The order of the low levels of C₃¹⁶⁺ (equilateral triangle, R = 0.3 bohr)

Two electrons move in the continuum around fixed nuclei: C(1), C(2) and C(3) form an equilateral triangle of side R, where R = 0.3. In atomic units Ĥ = h₁ + h₂ + 1/r₁₂, with h = −∇²/2 − 6/r_C(1) − 6/r_C(2) − 6/r_C(3). Energies omit the nuclear repulsion, 3·36/0.3 = 360. The point group is D3h, with C(1) at (0.17, 0, 0), C(2) at (−0.09, 0.15, 0) and C(3) at (−0.09, −0.15, 0). Levels are numbered 1¹A₁′, 2¹A₁′, … in each sector. How much of their order can be proved?

Bounds are rounded outwards (lower ones down, upper ones up). Gaps come from the printed numbers.

The states of h below −12.1 are counted by the eigenvalues above 1 of its Birman–Schwinger kernel. Expanding that in 1518 Sturmians, with a bound on the rest, shows that eigenvalue number 15 is at most 0.941, so there are only 14: 4×a₁′ + 3×e′ + 2×a₂″ + e″. Gaussian orbitals |i⟩ approximate those, and 2×e′ + e″ + 2×a₁′ + a₂″ more allow for correlation. Bounds on their residuals prove h ≥ Σ eᵢ|i⟩⟨i| − 12.1(1 − P), where P projects on all 23. These are the main ones used below, with their radius about the centre of charge and their e:

orbital | √⟨r²⟩ | e
1a₁′ | 0.226 | −65.966
1e′ | 0.321 | −40.691
1a₂″ | 0.408 | −30.631
2a₁′ | 0.581 | −24.763
2e′ | 0.60 | −19.346
1e″ | 0.65 | −17.365
3a₁′ | 0.65 | −17.219
3e′ | 0.77 | −17.184
2a₂″ | 0.90 | −14.979

Without repulsion a configuration has its bare energy, the sum of its e. A state with an electron outside P is only known to lie above −65.966 − 12.1 = −78.066, a ceiling on every bound from these orbitals. Bazley's projection restores part of the repulsion: by Cauchy–Schwarz, 1/r₁₂ is at least the operator that is (Q r₁₂ Q)⁻¹ on a set Q of configurations and 0 elsewhere, so that replacement lowers every level. Here Q holds all 529 products, and the true Ĥ in the same space gives upper bounds (12 s). Each gap is relative to the level's distance below the one-electron ion at −65.962.

level | leading configuration (uncertified) | its bare energy | lower | upper | gap
1¹A₁′ | (1a₁′)² over 99% | −65.966 − 65.966 = −131.932 | −127.855 | −127.574 | 0.46%
1³E′ | 1a₁′ 1e′ over 99% | −65.966 − 40.691 = −106.657 | −103.944 | −103.884 | 0.16%
1¹E′ | 1a₁′ 1e′ over 99% | −65.966 − 40.691 = −106.657 | −102.768 | −102.417 | 0.96%
1³A₂″ | 1a₁′ 1a₂″ over 99% | −65.966 − 30.631 = −96.597 | −94.138 | −94.085 | 0.19%
1¹A₂″ | 1a₁′ 1a₂″ over 99% | −65.966 − 30.631 = −96.597 | −93.651 | −93.467 | 0.67%
1³A₁′ | 1a₁′ 2a₁′ over 99% | −65.966 − 24.763 = −90.729 | −88.811 | −88.781 | 0.13%
2¹A₁′ | 1a₁′ 2a₁′ over 99% | −65.966 − 24.763 = −90.729 | −88.520 | −88.391 | 0.58%
2³E′ | 1a₁′ 2e′ over 99% | −65.966 − 19.346 = −85.312 | −83.448 | −83.339 | 0.63%
2¹E′ | 1a₁′ 2e′ 98% | −65.966 − 19.346 = −85.312 | −83.391 | −83.241 | 0.87%
1³E″ | 1a₁′ 1e″ over 99% | −65.966 − 17.365 = −83.331 | −81.625 | −81.526 | 0.64%
3³E′ | 1a₁′ 3e′ over 99% | −65.966 − 17.184 = −83.150 | −81.616 | −81.549 | 0.43%
1¹E″ | 1a₁′ 1e″ over 99% | −65.966 − 17.365 = −83.331 | −81.593 | −81.472 | 0.78%
3¹E′ | 1a₁′ 3e′ over 99% | −65.966 − 17.184 = −83.150 | −81.506 | −81.380 | 0.82%
2³A₁′ | 1a₁′ 3a₁′ over 99% | −65.966 − 17.219 = −83.185 | −81.498 | −81.376 | 0.79%
3¹A₁′ | 1a₁′ 3a₁′ 99% | −65.966 − 17.219 = −83.185 | −81.476 | −81.330 | 0.95%
2³A₂″ | 1a₁′ 2a₂″ over 99% | −65.966 − 14.979 = −80.945 | −79.582 | −79.534 | 0.35%
2¹A₂″ | 1a₁′ 2a₂″ over 99% | −65.966 − 14.979 = −80.945 | −79.475 | −79.378 | 0.72%
1³A₂′ | (1e′)² over 99% | −40.691 − 40.691 = −81.382 | −78.818 | −78.753 | 0.51%
4¹E′ | (1e′)² 98% | −40.691 − 40.691 = −81.382 | −78.477 | −78.191 | 2.3%

The same calculation puts every other level at −78.104 or above, so exactly 5·1 + 5·2 + 5·3 + 4·6 = 54 states lie lower, counting each level's spin and spatial degeneracy. The proved order is 1¹A₁′ < 1³E′ < 1¹E′ < 1³A₂″ < 1¹A₂″ < 1³A₁′ < 2¹A₁′ < {2³E′, 2¹E′} < {1³E″, 3³E′, 1¹E″, 3¹E′, 2³A₁′, 3¹A₁′} < 2³A₂″ < 2¹A₂″ < 1³A₂′ < 4¹E′, with chains of overlapping enclosures in braces. Within braces, 1³E″ and 3³E′ lie below 3¹E′, 2³A₁′ and 3¹A₁′. Repulsion puts 2¹A₂″ below 4¹E′, although 1a₁′ 2a₂″ starts 0.437 above (1e′)².

Separate Temple–Lehmann bounds with correlated Gaussians narrow 1¹A₁′ to [−127.581770, −127.581751], 1³E′ to [−103.886792, −103.886237], 1¹E′ to [−102.432416, −102.431640] and 2¹A₁′ to [−88.39958, −88.39938].

Where one configuration makes up at least half of both a triplet and a singlet of the same symmetry, the best of these enclosures test Hund's rule. The means are those of the pure configuration in each spin:

configuration | levels | ⟨r₁₂⟩ | ⟨1/r₁₂⟩ | singlet − triplet | lower level
1a₁′ 1e′ | 1³E′, 1¹E′ | 0.412, 0.308 | 2.79, 4.35 | [1.453821, 1.455152] | triplet
1a₁′ 1a₂″ | 1³A₂″, 1¹A₂″ | 0.459, 0.403 | 2.54, 3.21 | [0.434, 0.671] | triplet
1a₁′ 2a₁′ | 1³A₁′, 2¹A₁′ | 0.588, 0.574 | 1.97, 2.40 | [0.38142, 0.41162] | triplet
1a₁′ 2e′ | 2³E′, 2¹E′ | 0.600, 0.595 | 1.99, 2.17 | [−0.052, 0.207] | undecided
1a₁′ 1e″ | 1³E″, 1¹E″ | 0.646, 0.644 | 1.82, 1.90 | [−0.067, 0.153] | undecided
1a₁′ 3e′ | 3³E′, 3¹E′ | 0.751, 0.746 | 1.60, 1.78 | [0.043, 0.236] | triplet
1a₁′ 3a₁′ | 2³A₁′, 3¹A₁′ | 0.647, 0.645 | 1.82, 1.89 | [−0.100, 0.168] | undecided
1a₁′ 2a₂″ | 2³A₂″, 2¹A₂″ | 0.871, 0.864 | 1.41, 1.57 | [0.059, 0.204] | triplet